Building the Kantorovich potential of three electrons on 7 sites of a face-centred cubic lattice

A finite lattice model has three electrons, at most one per site. With coordinates in units of 1/√2, the sites are A (1,2,0), B (0,3,0), C (2,3,0), D (1,4,0), E (1,3,1), F (1,1,3), G (1,0,4). The softened Coulomb pair energy 120/√(r² + 1) is rounded to w = 85, 69, 54, 49, 42, 38, 36, 32, 29 at squared distances r² = 1, 2, 4, 5, 7, 9, 10, 13, 16. The mean occupations are ρ = A 0.5, B 0.8, C 0.4, D 0.5, E 0.5, F 0.2, G 0.1. A plan is a mixture of configurations (lists of occupied sites) with these means, and V is the least mean repulsion of any plan. No quantum state with these occupations has less.

The pair energies are
   B  C  D  E  F  G
A 85 85 69 85 49 36
B    69 85 85 42 32
C       85 85 42 32
D          85 38 29
E             54 38
F                85

Given any potential u on the sites, call a configuration's repulsion minus its sum of u its net energy. If c is the lowest of the 35 net energies, averaging gives V ≥ c + Σ u_i ρ_i. Start from the Hartree potential Σ_{j≠i} w_ij ρ_j, rounded: u = A 192, B 167, C 194, D 190, E 202, F 129, G 107. The lowest are ADF, ADG, with c = 156 − 192 − 190 − 129 = −355, so V ≥ −355 + 539.7 = 184.7.

If every lowest configuration has at most k electrons in a set S, but ρ(S) > k, raising u on S by δ gains δ(ρ(S) − k), until a fuller configuration ties. Each step scans many sets for an S with a large gain. It lists the configurations that are lowest, then one that ties with them soonest and its present net energy.
1. S = B has ρ = 0.8 but gets none from ADF, ADG. BCF has 1 there, at 153 − 167 − 194 − 129 = −337, so δ = 18. Now u = (192, 185, 194, 190, 202, 129, 107), c = −355, V ≥ 199.1.
2. S = ABE has ρ = 1.8 but gets 1 from ADF, ADG, BCF. ADE has 2 there, at 239 − 192 − 190 − 202 = −345, so δ = 10. Now u = (202, 195, 194, 190, 212, 129, 107), c = −365, V ≥ 207.1.
3. S = BD has ρ = 1.3 but gets 1 from ADE, ADF, ADG, BCF. BDF has 2 there, at 165 − 195 − 190 − 129 = −349, so δ = 16. Now u = (202, 211, 194, 206, 212, 129, 107), c = −381, V ≥ 211.9.
4. S = BE has ρ = 1.3 but gets at most 1 from ADE, ADF, ADG, BCF, BDF. BCE has 2 there, at 239 − 211 − 194 − 212 = −378, so δ = 3. Now u = (202, 214, 194, 206, 215, 129, 107), c = −384, V ≥ 212.8.
5. S = ABG has ρ = 1.4 but gets 1 from ADE, BCE, BCF, BDF. ABD has 2 there, at 239 − 202 − 214 − 206 = −383, so δ = 1. Now u = (203, 215, 194, 206, 215, 129, 108), c = −385, V ≥ 213.2.
6. S = ABEFG has ρ = 2.1 but gets 2 from ABD, ADE, BCE, BCF, BDF. BEG has 3 there, at 155 − 215 − 215 − 108 = −383, so δ = 2. Now u = (205, 217, 194, 206, 217, 131, 110), c = −389, V ≥ 213.4.

The lowest configurations can now be mixed into ρ, and such a plan attains the bound:
probability | configuration | repulsion | sum of u
0.3 | ABD | 85 + 69 + 85 = 239 | 628
0.2 | ADE | 69 + 85 + 85 = 239 | 628
0.2 | BCE | 69 + 85 + 85 = 239 | 628
0.2 | BCF | 69 + 42 + 42 = 153 | 542
0.1 | BEG | 85 + 32 + 38 = 155 | 544
Hence V = 0.3·239 + 0.2·239 + 0.2·239 + 0.2·153 + 0.1·155 = 213.4, which is 56.3 below the mean field, Σ_{i<j} w_ij ρ_i ρ_j = 269.7. Relative to that 56.3, the gap was 51% initially, 25% after step 1, 2.7% after step 3 and 0.36% after step 5.